Quantum Max Cut on a graph with 7 vertices and 9 edges

On 7 qubits, hᵢⱼ = (1 − SWAPᵢⱼ)/2 projects on a singlet. Bound the top eigenvalue λ of Σ hᵢⱼ over the 9 edges 1–2, 2–3, 2–6, 2–7, 3–4, 4–5, 4–6, 4–7, 6–7.

Bounds are rounded outwards (lower ones down, upper ones up). Percentages come from the printed bounds, and the share of λ that the matching achieves is rounded down.

Any state's score bounds λ from below. A maximum cut, {1,3,5,6,7} | {2,4}, misses 6–7, and scores 8/2 as a product state. Singlets on the matching 1–2, 4–5, 6–7 leave 1/4 on the other edges, and score 3 + 6/4 = 4.5.

From above, a star of d edges has Σh ≤ (d+1)/2, so the positive parts of 2⟨h⟩ − 1 form a fractional matching. Its dual, yᵢ + yⱼ ≥ 1 with y = 1 on {2,4,6} (0 elsewhere), gives λ ≤ (9 + 3)/2 = 6.

Squares of Hermitian operators are nonnegative, and expand by h² = h and {hᵢⱼ, hᵢₖ} = (hᵢⱼ + hᵢₖ − hⱼₖ)/2. Images are under the 4 symmetries generated by (6 7) and (1 5)(2 4).
  (4 − 2(h₁₂ + h₂₃) − (h₂₆ + h₂₇))² = 16 − 8(h₁₂ + h₂₃) − 4.5(h₂₆ + h₂₇) − 2h₁₃ − (h₁₆ + h₁₇ + h₃₆ + h₃₇) − 0.5h₆₇, weight 12, 2 images
  (3 − 2(h₂₆ + h₂₇ + h₆₇))² = 9 − 6(h₂₆ + h₂₇ + h₆₇), weight 7, 2 images
The weighted sum is ≥ 0, with constant 2×12×16 + 2×7×9 = 510. Dropping non-edges, each coefficient of −h should reach 96:
  1–2, 4–5: 12×8 = 96
  2–3, 3–4: 12×8 = 96
  2–6, 2–7, 4–6, 4–7: 12×4.5 + 7×6 = 96
  6–7: 2×12×0.5 + 2×7×6 = 96
So λ ≤ 510/96 = 5.3125.

Diagonalization certifies 4.96689 ≤ λ ≤ 4.96690. Measured from the lower end, the stars are 21% off and these squares 7.0%. At level k of a hierarchy, a semidefinite program finds the best sum of squares of degree-k polynomials in Paulis or swaps:
  Pauli level 1 (10 moments): λ ≤ 7.5001, 51% off
  swap level 1 (47 moments): λ ≤ 5.0198, 1.1% off
  Pauli level 2 (47 moments): λ ≤ 4.9899, 0.46% off
  swap level 2 (81 moments, 0.5 s): λ ≤ 4.96690, <0.001% off

Uncertified ⟨h⟩ at swap level 1 (in brackets, the top eigenstate), for one edge of each symmetry class: 0.69 (0.63) on 1–2, 0.64 (0.62) on 2–3, 0.49 (0.62) on 2–6, 0.40 (0.00) on 6–7.

Total spin 7/2 scores 0. For each lower total spin S, the top eigenvalue, and its bound from swap level 1 with ⟨hS²⟩ = S(S+1)⟨h⟩ imposed:
  S = 5/2, irrep [6,1], dimension 7 − 1 = 6: x/2 ≈ 2.896, where x² − 7x + 7 = 0; bound 2.896
  S = 3/2, irrep [5,2], dimension 21 − 7 = 14: x/2 ≈ 4.967, where x³ − 18x² + 91x − 108 = 0; bound 4.974
  S = 1/2, irrep [4,3], dimension 35 − 21 = 14: x/2 ≈ 4.928, where x³ − 22x² + 155x − 348 = 0; bound 4.939
Only S = 3/2 has a bound reaching λ.

By the printed squares alone, the matching achieves 4.5/5.3125 ≥ 84.7% of λ.